Contact forces on a line: energy bounds for AABBC with masses 4 : 2 : 1

Particles on a continuous line, at zero total momentum, have H = Σpᵢ²/2mᵢ − Σgᵢⱼ δ(xᵢ − xⱼ), with ħ = 1, masses m_A = 4, m_B = 2 and m_C = 1, and couplings g_AA = 3, g_AB = 3, g_AC = 2, g_BB = 3 and g_BC = 2. Like particles are bosons. Bound the bottom E of the spectrum of AABBC, and test its stability.

Bounds given as decimals are rounded outwards (lower ones down, upper ones up), and decimal values of ε down. Percentages come from the printed numbers.

Pairs. If the kinetic energy is shared out as Σaᵢⱼpᵢⱼ², with pᵢⱼ conjugate to xᵢ − xⱼ, each attractive pair contributes at least −g²/4a. With μ the reduced mass, the naive a = 1/(8μ) drops the pairs' overall motion, and Hall and Post's a = (mᵢ + mⱼ)/(2μΣm) does not. Their optimized version also mixes spectators' momenta into each pᵢⱼ (particles are numbered alphabetically). Percentages are gaps to the best upper bound, relative to its size.
The attractive pairs AA, AB, AC, BB and BC get a = (1/16, 3/32, 5/32, 1/8, 3/16) and E ≥ −36 + 4 × (−24) + 2 × (−32/5) − 18 + 2 × (−16/3) = −2602/15 (114%), or a = (2/13, 9/52, 25/104, 2/13, 9/52) and E ≥ −117/8 + 4 × (−13) + 2 × (−104/25) − 117/8 + 2 × (−52/9) ≥ −101.13 (25%). With p₁₂ = (p₁ − p₂)/2, p₁₃ = (p₁ − p₃)/2 + (1/8)(p₂ + p₄ + p₅), p₁₅ = (p₁ − p₅)/2 + (7/20)(p₂ + p₃ + p₄), p₃₄ = (p₃ − p₄)/2 and p₃₅ = (p₃ − p₅)/2 + (3/11)(p₁ + p₂ + p₄), the shares can be a = (0.13983, 0.18074, 0.18878, 0.19906, 0.17921), rounded down, and E ≥ −98.95 (22%).

Orderings. Cut space into the orderings of the particles, and split each contact's g into shares y and y′ for the two orderings that meet there. In one ordering, give the particles numbers u that step up by y from left to right. Completing the squares |∂ᵢΨ + 2mᵢuᵢΨ|², with Σmu shifted to 0, absorbs those shares and leaves the energy ε = −2[Σmu² − (Σmu)²/Σm], so E ≥ min ε. One choice is y = g/2. Another is Barta's, 2mᵢuᵢ = −∂ᵢ ln ψ for ψ = exp(−Σκᵢⱼ|xᵢ − xⱼ|) with κ = μg, and then ε is ψ's local energy. Mirror images are counted together.
Here κ = 6 (AA), 4 (AB), 8/5 (AC), 3 (BB) and 4/3 (BC).
ordering | ε for y = g/2 | 2mu from ψ | its ε
AABBC | −1137/13 | −78/5, −18/5, 11/3, 29/3, 88/15 | −75.98
AABCB | −82 | −78/5, −18/5, 11/3, 16/5, 37/3 | −78.55
AACBB | −1033/13 | −78/5, −18/5, 8/15, 19/3, 37/3 | −80.24
ABABC | −1152/13 | −78/5, −13/3, 22/5, 29/3, 88/15 | −78.11
ABACB | −1087/13 | −78/5, −13/3, 22/5, 16/5, 37/3 | −80.69
ABBAC | −105 | −78/5, −13/3, 5/3, 62/5, 88/15 | −72.24
ABBCA | −1423/13 | −78/5, −13/3, 5/3, 8/3, 78/5 | −69.79
ABCAB | −1113/13 | −78/5, −13/3, 0, 38/5, 37/3 | −80.37
ABCBA | −108 | −78/5, −13/3, 0, 13/3, 78/5 | −70.23
ACABB | −79 | −78/5, −8/3, −2/5, 19/3, 37/3 | −82.06
ACBAB | −1126/13 | −78/5, −8/3, −5/3, 38/5, 37/3 | −79.92
BAABC | −69 | −37/3, −38/5, 22/5, 29/3, 88/15 | −88.24
BAACB | −838/13 | −37/3, −38/5, 22/5, 16/5, 37/3 | −90.82
BABAC | −1074/13 | −37/3, −38/5, 5/3, 62/5, 88/15 | −82.38
BACAB | −66 | −37/3, −38/5, 0, 38/5, 37/3 | −90.50
BBAAC | −981/13 | −37/3, −19/3, 2/5, 62/5, 88/15 | −84.51
Halving is limited by ABBCA, where u = (0, 3/2, 3, 4, 5) and E ≥ −2[277/2 − 33²/13] = −1423/13 (35%). Barta's choice is limited by BAACB, and gives E ≥ −90.82 (12%).

Best shares. Maximizing min ε, with y + y′ ≥ g at each contact, is a convex problem, whose solution is rounded here. The last column compares its multipliers with the orderings' probabilities in the best one-term trial state shown below, each rounded so that they add up to 1.
ordering | y | ε | probability
AABBC | 1.5, 1.464, 1.5, 0.634 | −81.20 | 0.094 / 0.101
AABCB | 1.5, 1.48, 0.72, 1.366 | −81.22 | 0.047 / 0.048
AACBB | 1.5, 0.778, 1.28, 1.5 | −81.24 | 0.040 / 0.040
ABABC | 1.106, 1.536, 1.797, 0.644 | −81.22 | 0.092 / 0.097
ABACB | 1.112, 1.52, 1.061, 1.356 | −81.23 | 0.047 / 0.046
ABBAC | 1.089, 1.5, 1.203, 1.309 | −81.23 | 0.075 / 0.083
ABBCA | 1.086, 1.5, 0.965, 0.691 | −81.21 | 0.026 / 0.031
ABCAB | 1.113, 1.057, 0.939, 1.904 | −81.25 | 0.035 / 0.036
ABCBA | 1.096, 1.035, 1.035, 1.096 | −81.23 | 0.012 / 0.014
ACABB | 0.73, 1.222, 1.575, 1.5 | −81.21 | 0.042 / 0.042
ACBAB | 0.719, 0.943, 1.425, 1.914 | −81.20 | 0.038 / 0.040
BAABC | 1.894, 1.5, 1.778, 0.635 | −81.22 | 0.133 / 0.123
BAACB | 1.888, 1.5, 1.019, 1.365 | −81.21 | 0.067 / 0.059
BABAC | 1.911, 1.42, 1.222, 1.281 | −81.22 | 0.108 / 0.105
BACAB | 1.887, 0.981, 0.981, 1.887 | −81.21 | 0.026 / 0.023
BBAAC | 1.5, 1.58, 1.5, 1.27 | −81.24 | 0.118 / 0.112
So E ≥ −81.25, and with six decimals in y, E ≥ −81.216 (0.086%, 0.1 s).

Upper bounds. The state exp(−Σ c × gap between neighbours) is continuous if each rate c depends only on the two groups that the gap separates, and an ordering then has weight Π1/c, as does its mirror image.
Barta's ψ has c = 78/5 (A|ABBC), 37/3 (B|AABC), 88/15 (C|AABB), 96/5 (AA|BBC), 299/15 (AB|ABC), 274/15 (AC|ABB), 56/3 (BB|AAC) and 233/15 (BC|AAB), and the weighted mean of its unrounded ε gives E ≤ −81.01. A sum of six such terms gives −81.146 (5.6 s).

Result. The same method bounds the fragments, whose energies are the break-up thresholds. For the whole cluster, −81.216 ≤ E ≤ −81.146. The thresholds obey E(AABB) ≥ −62.272, E(AABC) ≥ −39.277, E(ABBC) ≥ −32.496 and E(AAB) + E(BC) ≥ −29.225, and the rest are no lower than the last, so AABBC is stable by at least 18.